23 electrons in a two-dimensional parabolic dot

N = 23 electrons have H = Σ½(pᵢ² + rᵢ²) + ΣV(rᵢⱼ) on ℝ², in oscillator units, with V = 10/r for each of 253 pair distances r. The ratio of the oscillator length to the effective Bohr radius is thus 10. E is the ground-state energy.

Bounds are rounded outwards (lower ones down, upper ones up). Gaps come from the printed numbers.

Filling shells gives 2 × 1 + 4 × 2 + 6 × 3 + 8 × 4 + 3 × 5 = 75 for V = 0, of which 74 is internal. Keeping fractions x of the internal kinetic energy and y of the trap leaves 74√(xy).

Tangent: convexity in r² gives 1/r ≥ 3/(2 × 6.2) − r²/(2 × 6.2³). Over 253 pairs that uses 23 × 10/6.2³ = 0.96506 of the trap, so E ≥ 1 + 74√0.03494 + 3795/6.2, at least 626.92.

Pairs: give them 0.9 of the kinetic energy and 0.99 of the trap, as 1.8p²/23 + 0.99r²/46 + 10/r each. Its levels are certified to be at least 2.5109 if even and 2.5130 if odd, and the Young diagram [2¹¹,1] allows the most even pairs, (253 − 110)/2 = 71.5. So E ≥ 1 + 74√(0.1 × 0.01) + 71.5 × 2.5109 + 181.5 × 2.5130 ≥ 638.97. Giving them everything, as Hall and Post do, yields 639.83, which is better.

Onsager: centre a countercharge 23 on the centre of mass, ρ = 0, with surface density ∝ √(8.25² − ρ²). In the plane its potential is at least 17.25π(1 − ρ²/136.125)/8.25, and its self-energy is 158.7π/8.25. Spreading each electron on a sphere of radius 8.25/√69 costs at most √69/8.25. As field energy is positive, ΣV + 0.96511 × ½Σρᵢ² ≥ 10 × (90.649 − 23.158) up to rounding, so E ≥ 1 + 74√0.03489 + 674.910, at least 689.73.

From above, average the C(10, 3) determinants of least quanta at internal frequency Ω. By relative quanta q, with 1/r in units of √(πΩ/2):
q | pairs | ⟨1/r⟩ | product
0 | 3011/128 | 1 | 23.523
1 | 2693/32 | 1/2 | 42.078
2 | 1727/64 | 1/2 | 13.492
3 | 1041/16 | 3/8 | 24.398
4 | 125/8 | 3/8 | 5.859
5 | 909/32 | 5/16 | 8.877
6 | 301/64 | 5/16 | 1.470
7 | 35/8 | 35/128 | 1.196
8 | 21/128 | 35/128 | 0.045
The sum is 120.938, so the energy is 1 + 37(Ω + 1/Ω) + 1515.733√Ω, and Ω = 0.13 gives E ≤ 836.94.

Relative to the shift 836.94 − 75, the gaps are 28% for the tangent, 26% for pairs and 19% for Onsager, so 689.73 ≤ E ≤ 836.94.

For other N:
N | free | tangent point | tangent bound | radius | Onsager | Ω | upper
11 | 25 | 4.85 | 175.64 | 6.45 | 172.67 | 0.15 | 232.22
22 | 70 | 6.1 | 581.13 | 8.1 | 635.91 | 0.13 | 775.18
24 | 80 | 6.3 | 673.97 | 8.35 | 745.70 | 0.13 | 900.51
46 | 210 | 7.8 | 2027.98 | 10.35 | 2400.46 | 0.11 | 2738.39